Testing eleven moments of four fermion modes

The c are fermion operators, and n = c†c. Does any state have these means?
  (a) ⟨n₁⟩ = 0.52, ⟨n₂⟩ = 0.3, ⟨n₃⟩ = 0.3, ⟨n₁n₂⟩ = 0.16, ⟨n₁n₃⟩ = 0.26, ⟨n₂n₃⟩ = 0, ⟨c†₁c₃⟩ = 0.1, ⟨n₂c†₁c₃⟩ = 0, ⟨n₃c†₂c₄⟩ = 0.1, ⟨c†₁c†₃c₄c₂⟩ = −0.32, ⟨c†₁c†₄c₃c₂⟩ = 0.1
  (b) ⟨n₁⟩ = 0.82, ⟨n₂⟩ = 0.42, ⟨n₃⟩ = 0.42, ⟨n₁n₂⟩ = 0.32, ⟨n₁n₃⟩ = 0.32, ⟨n₂n₃⟩ = 0.02, ⟨c†₁c₃⟩ = 0.2, ⟨n₂c†₁c₃⟩ = 0.08, ⟨n₃c†₂c₄⟩ = 0.04, ⟨c†₁c†₃c₄c₂⟩ = −0.16, ⟨c†₁c†₄c₃c₂⟩ = −0.06
  (c) ⟨n₁⟩ = 0.98, ⟨n₂⟩ = 1, ⟨n₃⟩ = 0.22, ⟨n₁n₂⟩ = 0.44, ⟨n₁n₃⟩ = 0, ⟨n₂n₃⟩ = 0.16, ⟨c†₁c₃⟩ = 0.34, ⟨n₂c†₁c₃⟩ = 0.02, ⟨n₃c†₂c₄⟩ = −0.06, ⟨c†₁c†₃c₄c₂⟩ = −0.2, ⟨c†₁c†₄c₃c₂⟩ = −0.48
  (d) ⟨n₁⟩ = 0.26, ⟨n₂⟩ = 0.94, ⟨n₃⟩ = 0.9, ⟨n₁n₂⟩ = 0.26, ⟨n₁n₃⟩ = 0.1, ⟨n₂n₃⟩ = 0.54, ⟨c†₁c₃⟩ = 0.02, ⟨n₂c†₁c₃⟩ = 0.12, ⟨n₃c†₂c₄⟩ = 0.48, ⟨c†₁c†₃c₄c₂⟩ = −0.4, ⟨c†₁c†₄c₃c₂⟩ = −0.2

(a) For A = x₁·c†₁c₃c₂ + x₂·c†₂c₃c₁ + x₃·n₂c₄ + x₄·n₃c₂ with real x, every state has ⟨A†A + AA†⟩ = xᵀMx ≥ 0 (the T2 condition). Here Mᵢⱼ is the real part of ⟨Oᵢ†Oⱼ + OⱼOᵢ†⟩, for the operators O in A. The given means are real, so the adjoint of each operator has the same mean:
  M₁₁ = ⟨n₁⟩ − ⟨n₁n₂⟩ − ⟨n₁n₃⟩ + ⟨n₂n₃⟩; M₁₂ = 0; M₁₃ = ⟨c†₁c†₄c₃c₂⟩; M₁₄ = ⟨c†₁c₃⟩ − ⟨n₂c†₁c₃⟩
  M₂₂ = ⟨n₂⟩ − ⟨n₁n₂⟩ + ⟨n₁n₃⟩ − ⟨n₂n₃⟩; M₂₃ = −⟨c†₁c†₃c₄c₂⟩; M₂₄ = 0
  M₃₃ = ⟨n₂⟩; M₃₄ = −⟨n₃c†₂c₄⟩
  M₄₄ = ⟨n₃⟩
With the given numbers, M = [[0.1, 0, 0.1, 0.1], [0, 0.4, 0.32, 0], [0.1, 0.32, 0.3, −0.1], [0.1, 0, −0.1, 0.3]]. No principal 2 × 2 minor is negative. Completing squares,
  50xᵀMx = (4/5)(5x₂ + 4x₃)² + 5(x₁ + x₃ + x₄)² + 10(−x₃ + x₄)² − (64/5)x₃².

The squared forms are independent, so a negative coefficient makes xᵀMx negative for some x, and no state has these means. For example, A = −n₂c₄ − n₃c₂ + c†₁c₃c₂ + c†₂c₃c₁ demands ⟨n₁⟩ + 2⟨n₂⟩ + ⟨n₃⟩ − 2⟨c†₁c₃⟩ − 2⟨n₁n₂⟩ + 2⟨n₂c†₁c₃⟩ − 2⟨n₃c†₂c₄⟩ + 2⟨c†₁c†₃c₄c₂⟩ − 2⟨c†₁c†₄c₃c₂⟩ ≥ 0, but 0.52 + 2·0.3 + 0.3 − 2·0.1 − 2·0.16 − 2·0.1 + 2·(−0.32) − 2·0.1 = −0.14.

(b) With the given numbers, M = [[0.2, 0, −0.06, 0.12], [0, 0.4, 0.16, 0], [−0.06, 0.16, 0.42, −0.04], [0.12, 0, −0.04, 0.42]]. Completing squares,
  50xᵀMx = (4/5)(5x₂ + 2x₃)² + (1/10)(10x₁ − 3x₃ + 6x₄)² + (1/435)(−x₃ + 87x₄)² + (14701/870)x₃².

No square has a negative coefficient, which proves nothing by itself. But the means are those of 4|1100⟩ + 4|1010⟩ + 3|1001⟩ − |0110⟩ − 2|0101⟩ + 2|0011⟩ (created in the order of the modes), of squared norm 50.

(c) With the given numbers, M = [[0.7, 0, −0.48, 0.32], [0, 0.4, 0.2, 0], [−0.48, 0.2, 1, 0.06], [0.32, 0, 0.06, 0.22]]. Completing squares,
  50xᵀMx = 5(2x₂ + x₃)² + (1/11)(16x₁ + 3x₃ + 11x₄)² + (3/473)(43x₁ − 104x₃)² − (1050/43)x₃².

No state has these means: A = n₂c₄ − 2n₃c₂ + 2c†₁c₃c₂ demands 4⟨n₁⟩ + ⟨n₂⟩ + 4⟨n₃⟩ − 8⟨c†₁c₃⟩ − 4⟨n₁n₂⟩ − 4⟨n₁n₃⟩ + 4⟨n₂n₃⟩ + 8⟨n₂c†₁c₃⟩ + 4⟨n₃c†₂c₄⟩ + 4⟨c†₁c†₄c₃c₂⟩ ≥ 0, but 4·0.98 + 1 + 4·0.22 − 8·0.34 − 4·0.44 + 4·0.16 + 8·0.02 + 4·(−0.06) + 4·(−0.48) = −0.04.

(d) With the given numbers, M = [[0.44, 0, −0.2, −0.1], [0, 0.24, 0.4, 0], [−0.2, 0.4, 0.94, −0.48], [−0.1, 0, −0.48, 0.9]]. Completing squares,
  50xᵀMx = (4/3)(3x₂ + 5x₃)² + (1/22)(22x₁ − 10x₃ − 5x₄)² + (1/9933)(301x₃ − 867x₄)² − (19151/602)x₄².

No state has these means: A = 2n₂c₄ + n₃c₂ + c†₁c₃c₂ − 2c†₂c₃c₁ demands ⟨n₁⟩ + 8⟨n₂⟩ + ⟨n₃⟩ + 2⟨c†₁c₃⟩ − 5⟨n₁n₂⟩ + 3⟨n₁n₃⟩ − 3⟨n₂n₃⟩ − 2⟨n₂c†₁c₃⟩ − 4⟨n₃c†₂c₄⟩ + 8⟨c†₁c†₃c₄c₂⟩ + 4⟨c†₁c†₄c₃c₂⟩ ≥ 0, but 0.26 + 8·0.94 + 0.9 + 2·0.02 − 5·0.26 + 3·0.1 − 3·0.54 − 2·0.12 − 4·0.48 + 8·(−0.4) + 4·(−0.2) = −0.06.